Ground-state bootstrap of a triangle of double wells with a tail

On the whole of ℝ⁴, with ħ = 1, H = ½(p_x² + p_y² + p_z² + p_w²) + V and
  V = −(x² + y² + z² + w²) + (x⁴ + y⁴ + z⁴ + w⁴) + 0.5[(x − y)² + (y − z)² + (z − w)²] + 0.25(x − z)².
Bound the ground energy E₀ on both sides.

Bounds, including derived ones, are rounded outwards (lower ones down, upper ones up). Widths and growth factors come from the printed numbers, and keep two significant digits.

Expanded, V = x⁴ + y⁴ + z⁴ + w⁴ − 0.25x² − xy − 0.5xz − yz + 0.25z² − zw − 0.5w². The ground state is invariant under (x, y, z, w) → (−x, −y, −z, −w). The partial derivatives of V are
  V_x = 4x³ − 0.5x − y − 0.5z
  V_y = 4y³ − x − z
  V_z = 4z³ − 0.5x − y + 0.5z − w
  V_w = 4w³ − z − w
Stationarity, ⟨[H, O]⟩ = 0, gives
  O = xp_x: ⟨p_x²⟩ = 4⟨x⁴⟩ − 0.5⟨x²⟩ − ⟨xy⟩ − 0.5⟨xz⟩
  O = yp_y: ⟨p_y²⟩ = 4⟨y⁴⟩ − ⟨xy⟩ − ⟨yz⟩
  O = zp_z: ⟨p_z²⟩ = 4⟨z⁴⟩ − 0.5⟨xz⟩ − ⟨yz⟩ + 0.5⟨z²⟩ − ⟨zw⟩
  O = wp_w: ⟨p_w²⟩ = 4⟨w⁴⟩ − ⟨zw⟩ − ⟨w²⟩
  O = xp_y − yp_x: −4⟨x³y⟩ + 4⟨xy³⟩ − ⟨x²⟩ + 0.5⟨xy⟩ − ⟨xz⟩ + ⟨y²⟩ + 0.5⟨yz⟩ = 0
  O = xp_z − zp_x: −4⟨x³z⟩ + 4⟨xz³⟩ − 0.5⟨x²⟩ − ⟨xy⟩ + ⟨xz⟩ − ⟨xw⟩ + ⟨yz⟩ + 0.5⟨z²⟩ = 0
So E₀ = ⟨ε⟩, with ε = 3x⁴ + 3y⁴ + 3z⁴ + 3w⁴ − 0.5x² − 2xy − xz − 2yz + 0.5z² − 2zw − w².

Every state has ⟨O†O⟩ ≥ 0, and the ground state also has ⟨O†[H, O]⟩ ≥ 0, as O cannot lower its energy. For O = ∂_x + W, with a polynomial W, these are ⟨P⟩ ≥ 0 and ⟨N⟩ ≥ 0, where
  P = xV_x + W² − W_x, N = ½V_xx − 2WV_x + 0.5|∇W|², and likewise in the other variables.

From below:
  O = ∂_x + 1.2x − 0.4y − 0.3z − 0.1w: P₁ = 4x⁴ + 0.94x² − 1.96xy − 1.22xz − 0.24xw + 0.16y² + 0.24yz + 0.08yw + 0.09z² + 0.06zw + 0.01w² − 1.2
  O = ∂_y − 0.4x + 1.3y − 0.4z − 0.1w: P₂ = 4y⁴ + 0.16x² − 2.04xy + 0.32xz + 0.08xw + 1.69y² − 2.04yz − 0.26yw + 0.16z² + 0.08zw + 0.01w² − 1.3
  O = ∂_z − 0.3x − 0.4y + 1.5z − 0.4w: P₃ = 4z⁴ + 0.09x² + 0.24xy − 1.4xz + 0.24xw + 0.16y² − 2.2yz + 0.32yw + 2.75z² − 2.2zw + 0.16w² − 1.5
  O = ∂_w − 0.1x − 0.1y − 0.4z + 1.1w: P₄ = 4w⁴ + 0.01x² + 0.02xy + 0.08xz − 0.22xw + 0.01y² + 0.08yz − 0.22yw + 0.16z² − 1.88zw + 0.21w² − 1.1
  ε − 0.5P₁ − 0.5P₂ − 0.5P₃ − 0.5P₄ = x⁴ + y⁴ + z⁴ + w⁴ − 1.1x² − 0.13xy + 0.11xz + 0.07xw − 1.01y² − 0.04yz + 0.04yw − 1.08z² − 0.03zw − 1.195w² + 2.55
This is 1.1 plus a sum of squares, whose exact Gram matrix has size 11.
Hence E₀ ≥ 1.1.

From above:
  O = ∂_x + 2.8x − 0.1y − 0.1z: N₅ = −22.4x⁴ + 0.8x³y + 0.8x³z + 8.8x² + 5.5xy + 2.7xz − 0.2y² − 0.3yz − 0.1z² + 3.68
  O = ∂_y − 0.1x + 2.8y − 0.1z: N₆ = 0.8xy³ − 22.4y⁴ + 0.8y³z − 0.2x² + 5.6xy − 0.4xz + 6y² + 5.6yz − 0.2z² + 3.93
  O = ∂_z − 0.1x − 0.1y + 2.8z − 0.1w: N₇ = 0.8xz³ + 0.8yz³ − 22.4z⁴ + 0.8z³w − 0.1x² − 0.3xy + 2.9xz − 0.3xw − 0.2y² + 5.7yz − 0.4yw + 3.2z² + 5.7zw − 0.2w² + 4.185
  O = ∂_w − 0.1z + 2.8w: N₈ = 0.8zw³ − 22.4w⁴ − 0.2z² + 5.4zw + 11.6w² + 3.425
  −ε − 0.16N₅ − 0.17N₆ − 0.17N₇ − 0.17N₈ = 0.584x⁴ − 0.128x³y − 0.128x³z − 0.136xy³ − 0.136xz³ + 0.808y⁴ − 0.136y³z − 0.136yz³ + 0.808z⁴ − 0.136z³w − 0.136zw³ + 0.808w⁴ − 0.857x² + 0.219xy + 0.143xz + 0.051xw − 0.954y² + 0.127yz + 0.068yw − 0.96z² + 0.113zw − 0.938w² − 2.5506
This is −3.85 plus a sum of squares, whose exact Gram matrix has size 11.
Hence E₀ ≤ 3.85.

Give weight 1 to x, y, z and w and weight 2 to each momentum. Both conditions, for all O up to a total weight, and stationarity, for products of two such O, form a semidefinite program in the moments. Its least and greatest ⟨H⟩ bound E₀, and its duals are checked exactly. The width between the bounds is relative to the zero-point energy, E₀ − min V ≈ 3.42.

constraints | free moments | lower | upper | width | seconds
⟨V⟩ with position moments only | 45 | −1.0001 | none | — | 0.02
weight 2, without ⟨O†[H, O]⟩ ≥ 0 | 39 | 1.33 | none | — | 0.03
weight 2 (19 operators) | 39 | 1.33 | 3.71 | 0.70 | 0.05
weight 3 (55 operators) | 143 | 2.407 | 2.577 | 0.050 | 2

Trial states give E₀ ≤ 2.52 (Hartree product) and E₀ ≤ 2.421 (20 oscillator states a variable).

With constraints left out at weight 3, each bound's distance from the opposite end of the best interval, [2.407, 2.421], grows by the factor in brackets:

restriction | lower | upper
momenta appear in no product | 2.393 (×2.0) | 3.57 (×6.8)
no O above weight 2 mixes three variables | 2.406 (×1.1) | 2.578 (×1.0)
⟨O†O⟩ only without momenta | 0.24 (×160) | 3.60 (×7.0)
⟨O†[H, O]⟩ ≥ 0 only to weight 2, stationarity kept | 1.33 (×78) | 3.71 (×7.7)
no O of weight 3 acts on w | 2.11 (×22) | 2.87 (×2.7)

The same constraints bound other means. The further columns are uncertified.

mean of | certified at weight 3 | a loose optimum at weight 2, without ⟨O†[H, O]⟩ ≥ 0 | Hartree product state
x² | [0.300, 0.346] | 0.5578 | 0.31
y² | [0.290, 0.332] | 0.54 | 0.29
z² | [0.278, 0.318] | 0.51 | 0.27
w² | [0.313, 0.364] | 0.58 | 0.33
xy | [0.046, 0.095] | 0.25 | 0 within 10⁻⁴
zw | [0.040, 0.091] | 0.23 | 0 within 10⁻⁴
yw | [−0.006, 0.054] | 0.15 | 0 within 10⁻⁴
x⁴ | [0.268, 0.304] | 0.3112 | 0.25
p_x² | [0.843, 0.917] | 0.61 | 0.84

The loose optimum has ⟨x⁴⟩/⟨x²⟩² = 1.00, as if |x| took a single value, while the true ratio is in [2.2, 3.4]. The covariance of x and y is in [0.046, 0.095], so they are correlated. The variance of y is at least 0.29, so the dipole sum rule makes its polarizability at least 4 × 0.29² ≥ 0.336.